Counting the levels of a Green–Sellin–Zachor potential

In the continuum in three dimensions, H = −½∇² + V(r) in atomic units, with V(r) = −(1 + 12/(1 + 0.5(e^(2r) − 1)))/r. For E = −0.0053, −0.009 and −0.02, limit the number N(ℓ) of levels below E with angular momentum ℓ, and the total Σ(2ℓ + 1)N(ℓ).

Limits and their constants are rounded outwards to the digits shown (lower ones down, upper ones up), before being turned into whole counts; bounds on q may have an extra margin. The tables' limits and the percentages come from the printed numbers.

In t = ln r, N(ℓ) counts the levels of −d²/dt² − q below −λ², where λ = ℓ + ½ and q = r²(E − V)/0.5. At E = −0.0053, q = r(2 − 0.0106r + 48/(1 + e^(2r))), which peaks at r ≈ 94 and vanishes at 189. As q ≤ 94.34 ≤ 10.5², only ℓ ≤ 9 can count (Hardy). Each nodal interval needs its own share of ∫q₊^p dt, where q₊ = max(q, 0) (Bargmann for p = 1, otherwise Glaser–Martin–Grosse–Thirring):
∫q₊ dt ≈ 205.31, times 1/2, gives N ≤ 102.7/λ
∫q₊² dt ≈ 11980, times 3/16, gives N ≤ 2247/λ³
∫q₊⁴ dt ≈ 7.2426×10⁷, times 945/8192, gives N ≤ 8355000/λ⁷
∫√q₊ dt ≈ 36.977, times 2/π, gives N ≤ 23.55, as V is monotonic (Calogero–Cohn)
Solvable wells in t, with y ∝ r^b, give both limits. Morse's c + A(2y − y²) has ⌈(√A − √(λ² − c))/|b| − ½⌉ levels. A negative count means none. Interval arithmetic proves:
(a) Aimed at ℓ = 0, y = r/94 allows q ≥ 94(2y − y²), so N ≥ ⌈9.195 − λ⌉.
(b) Aimed at ℓ = 6, y = r/94 allows q ≤ 7.36 + 87(2y − y²), so N ≤ ⌈8.828 − √(λ² − 7.36)⌉ for λ² > 7.36.
(c) Aimed at ℓ = 0, y = (r/74)^(2/3) allows q ≤ 0.19 + 110(2y − y²), so N ≤ ⌈15.233 − 3√(λ² − 0.19)/2⌉.
The table has the three integral limits that depend on λ, which are to be rounded down, and the lettered ones, which are to be rounded up. Then come the range that all the limits prove, Calogero and Cohn's included, and the true N from a validated node count.
ℓ | p=1 | p=2 | p=4 | (a) | (b) | (c) | proved | N
0 | 205.4 | 18000 | 1070000000 | 8.69 | none | 14.87 | 9–15 | 11
1 | 68.5 | 666 | 489000 | 7.69 | none | 13.09 | 8–14 | 10
2 | 41.1 | 144 | 13700 | 6.69 | none | 11.55 | 7–12 | 8
3 | 29.4 | 52.5 | 1300 | 5.69 | 6.62 | 10.03 | 6–7 | 6
4 | 22.9 | 24.7 | 224 | 4.69 | 5.24 | 8.52 | 5–6 | 5
5 | 18.7 | 13.6 | 54.9 | 3.69 | 4.05 | 7.01 | 4–5 | 4
6 | 15.8 | 8.19 | 17.1 | 2.69 | 2.93 | 5.51 | 3 | 3
7 | 13.7 | 5.33 | 6.26 | 1.69 | 1.84 | 4.01 | 2 | 2
8 | 12.1 | 3.66 | 2.61 | 0.69 | 0.78 | 2.50 | 1 | 1
9 | 10.9 | 2.63 | 1.20 | −0.31 | −0.27 | 0.999 | 0 | 0
The total, 298, is bracketed by 9 + 24 + 35 + 42 + 45 + 44 + 39 + 30 + 17 = 285 and 15 + 42 + 60 + 49 + 54 + 55 + 39 + 30 + 17 = 361. For ℓ ≤ 9, Bargmann alone allows 1997, and all the integrals 941. Numerically, as λ rises from ½, N drops at λ ≈ 1.05, 1.72, 2.23, 2.55, 3.22, 4.21, 5.21, 6.21, 7.21, 8.21 and 9.21. These have Σλ ≈ 51.03 and Σλ³ ≈ 2232, which are 50% and 99% of their Lieb–Thirring limits, 102.7 and 2247.

At E = −0.009, q = r(2 − 0.018r + 48/(1 + e^(2r))), which peaks at r ≈ 56 and vanishes at 111. As q ≤ 55.56 ≤ 7.5², only ℓ ≤ 6 can count. The integrals are about 127.75, 4228.804, 8715200 and 29.882, so N ≤ 63.88/λ, 793.0/λ³, 1006000/λ⁷ and 19.03.
(a) Aimed at ℓ = 4, y = r/56 allows q ≥ −1.82 + 57(2y − y²), so N ≥ ⌈7.049 − √(λ² + 1.82)⌉.
(b) Aimed at ℓ = 0, y = r/51 allows q ≥ 51(2y − y²), so N ≥ ⌈6.641 − λ⌉.
(c) Aimed at ℓ = 4, y = r/56 allows q ≤ 6.85 + 49(2y − y²), so N ≤ ⌈6.500 − √(λ² − 6.85)⌉ for λ² > 6.85.
(d) Aimed at ℓ = 0, y = (r/40)^(2/3) allows q ≤ 76(2y − y²), so N ≤ ⌈12.577 − 3λ/2⌉.
ℓ | p=1 | p=2 | p=4 | (a) | (b) | (c) | (d) | proved | N
0 | 127.8 | 6350 | 129000000 | 5.61 | 6.14 | none | 11.83 | 7–12 | 9
1 | 42.6 | 235 | 58900 | 5.03 | 5.14 | none | 10.33 | 6–11 | 8
2 | 25.6 | 50.8 | 1650 | 4.20 | 4.14 | none | 8.83 | 5–9 | 6
3 | 18.3 | 18.5 | 157 | 3.29 | 3.14 | 4.18 | 7.33 | 4–5 | 4
4 | 14.2 | 8.71 | 26.93 | 2.35 | 2.14 | 2.84 | 5.83 | 3 | 3
5 | 11.7 | 4.77 | 6.61 | 1.38 | 1.14 | 1.67 | 4.33 | 2 | 2
6 | 9.83 | 2.89 | 2.06 | 0.41 | 0.14 | 0.56 | 2.83 | 1 | 1
The total, 153, is bracketed by 7 + 18 + 25 + 28 + 27 + 22 + 13 = 140 and 12 + 33 + 45 + 35 + 27 + 22 + 13 = 187.

At E = −0.02, q = r(2 − 0.04r + 48/(1 + e^(2r))), which peaks at r ≈ 25 and vanishes at 50.0. As q ≤ 25.01 ≤ 5.5², only ℓ ≤ 4 can count. The integrals are about 66.636, 946.43, 362750 and 22.181, so N ≤ 33.32/λ, 177.5/λ³, 41850/λ⁷ and 14.13.
Pöschl and Teller's c + Ay/(1 + y)² has ⌈(√(A + b²/4) − 2√(λ² − c))/b − ½⌉ levels.
(a) Aimed at ℓ = 0, y = r/25 allows q ≥ 25(2y − y²), so N ≥ ⌈4.500 − λ⌉.
(b) Aimed at ℓ = 3, y = (r/22)^(5/2) allows q ≤ 8.53 + 72y/(1 + y)², so N ≤ ⌈2.931 − 4√(λ² − 8.53)/5⌉ for λ² > 8.53.
(c) Aimed at ℓ = 0, y = √(r/20) allows q ≤ 0.07 + 26(2y − y²), so N ≤ ⌈9.699 − 2√(λ² − 0.07)⌉.
ℓ | p=1 | p=2 | p=4 | (a) | (b) | (c) | proved | N
0 | 66.7 | 1420 | 5360000 | 4.00 | none | 8.86 | 4–9 | 7
1 | 22.3 | 52.6 | 2450 | 3.00 | none | 6.75 | 3–7 | 5
2 | 13.4 | 11.4 | 68.6 | 2.00 | none | 4.73 | 2–5 | 3
3 | 9.52 | 4.14 | 6.51 | 1.00 | 1.39 | 2.72 | 1–2 | 2
4 | 7.41 | 1.95 | 1.12 | 0.00 | 0.20 | 0.72 | 0–1 | 1
The total, 60, is bracketed by 4 + 9 + 10 + 7 = 30 and 9 + 21 + 25 + 14 + 9 = 78.